Bottom of the lowest band, from local energies, in a tetragonal lattice with space group P4₂/mnm

A particle in the infinite continuum has H = −∇² + V, where

V = −C₁ − 0.8 C₂
C₁ = cos x cos z + cos y cos z
C₂ = sin 2x sin y + sin x sin 2y

The coordinates are the phases bᵢ·r of the cell's reciprocal basis, so ∇² = ∂x² + ∂y² + 1.5∂z², with energies in units of ħ²b₁²/2m. Reciprocal vectors G = (h, j, l) have integer entries, and |G|² = h² + j² + 1.5l². Bound the least energy E₀, which is measured from V's mean.

Bounds are rounded outwards (lower ones down, upper ones up). Percentages come from the printed numbers.

Term by term V ≥ −(1×2 + 0.8×2) = −3.6, and subdividing the cell proves V ≥ v = −2.56. To improve on E₀ ≥ −2.56, write H = (∇ + ∇S)†·(∇ + ∇S) + ε, with S real and periodic. Here ε = V + ∇²S − |∇S|² is the local energy of exp(−S). The first term is nonnegative and annihilates exp(−S), so min ε ≤ E₀ ≤ max ε (Barta).

Build S from C₁ and C₂. Each symmetrized wave C below has −∇²C = tC, so its coefficient in ∇Cᵢ·∇Cⱼ is that in CᵢCⱼ times (tᵢ + tⱼ − t)/2.

wave | t | size at most
C₁ | 2.5 | 2
C₂ | 5 | 2
C₃ = cos x cos y | 2 | 1
C₄ = sin x sin y cos z | 3.5 | 1
C₅ = cos 2x + cos 2y | 4 | 2
C₆ = cos 2z | 6 | 1
C₇ = cos x cos y cos 2z | 8 | 1
C₈ = sin 2x sin 2y cos z | 9.5 | 1
C₉ = cos 3x cos y + cos x cos 3y | 10 | 2
C₁₀ = cos 2x cos 2z + cos 2y cos 2z | 10 | 2
C₁₁ = sin 3x sin y cos z + sin x sin 3y cos z | 11.5 | 2
C₁₂ = cos 4x + cos 4y | 16 | 2
C₁₃ = cos 3x cos 3y | 18 | 1
C₁₄ = cos 4x cos 2y + cos 2x cos 4y | 20 | 2

C₁² = 1/2 + C₃ + (1/4) C₅ + (1/2) C₆ + C₇ + (1/4) C₁₀, so |∇C₁|² = 5/4 + (3/2) C₃ + (1/8) C₅ − (1/4) C₆ − (3/2) C₇ − (5/8) C₁₀
C₁C₂ = C₄ + C₈ + (1/2) C₁₁, so ∇C₁·∇C₂ = 2 C₄ − C₈ − C₁₁
C₂² = 1/2 + (1/2) C₃ − (1/4) C₅ − (1/2) C₉ − (1/4) C₁₂ + (1/2) C₁₃ + (1/4) C₁₄, so |∇C₂|² = 5/2 + 2 C₃ − (3/4) C₅ + (3/4) C₁₂ − 2 C₁₃ − (5/4) C₁₄

For S = s₁C₁ + s₂C₂, ε has mean −1.25 s₁² − 2.5 s₂², and its terms include C₁ times −1 − 2.5 s₁ and C₂ times −0.8 − 5 s₂.

The coefficients −0.4 and −0.16 would make ∇²S cancel V. Tuned for a term-by-term estimate, S = −0.31 C₁ − 0.16 C₂ gives
ε = −0.184125 − 0.225 C₁ − 0.19535 C₃ − 0.1984 C₄ + 0.0071875 C₅ + 0.024025 C₆ + 0.14415 C₇ + 0.0992 C₈ + 0.0600625 C₁₀ + 0.0992 C₁₁ − 0.0192 C₁₂ + 0.0512 C₁₃ + 0.032 C₁₄.
The waves add up to at most 1.5977 in size, so E₀ ≥ −1.782.

Tuned for the true minimum, S = −0.27 C₁ − 0.14 C₂ gives
ε = −0.140125 − 0.325 C₁ − 0.1 C₂ − 0.14855 C₃ − 0.1512 C₄ + 0.0055875 C₅ + 0.018225 C₆ + 0.10935 C₇ + 0.0756 C₈ + 0.0455625 C₁₀ + 0.0756 C₁₁ − 0.0147 C₁₂ + 0.0392 C₁₃ + 0.0245 C₁₄.
At (0, 0, 0), ε ≈ −0.650, and subdivision proves −0.721 ≤ ε ≤ 0.66 everywhere.

Since min ε is concave in S, it can be maximized numerically, and then proved by subdivision. The listed waves join S in order of their terms' sizes in the last ε above. The shortfall is measured from the upper end of −0.2828 ≤ E₀ ≤ −0.2827, which Ritz's method and a Schur complement give in 657 fully symmetric functions (the ground state is positive, so it has that symmetry).

waves in S | rounded coefficients of C₁, C₂ | E₀ ≥ | relative shortfall | time
C₁ and C₂ | −0.27, −0.14 | −0.718 | 154% | 0.1 s
+ C₄, C₁₁ | −0.30, −0.16 | −0.666 | 136% | 0.6 s
+ C₃, C₇, C₁₀ | −0.38, −0.15 | −0.422 | 49% | 2.8 s
+ C₅, C₆, C₈, C₉, C₁₂, C₁₃, C₁₄ | −0.37, −0.15 | −0.374 | 32% | 0.6 s
+ 14 more from the previous row's ε | −0.40, −0.16 | −0.306 | 8.2% | 1.2 s

Add one wave to C₁ and C₂ and optimize again, for six of the twelve others. C₄ with a rounded coefficient of −0.023 gives E₀ ≥ −0.666 (removing 12% of the shortfall), C₁₀ with 0.010 gives −0.594 (28%) and C₁₁ with 0.0038 gives −0.666 (12%). C₃, C₇ and C₈ each remove little or nothing.

Second-order perturbation theory gives −1²×(1/2)/2.5 − 0.8²×(1/2)/5 ≈ −0.2640, which is provably too high, by about 6.6% of |E₀|.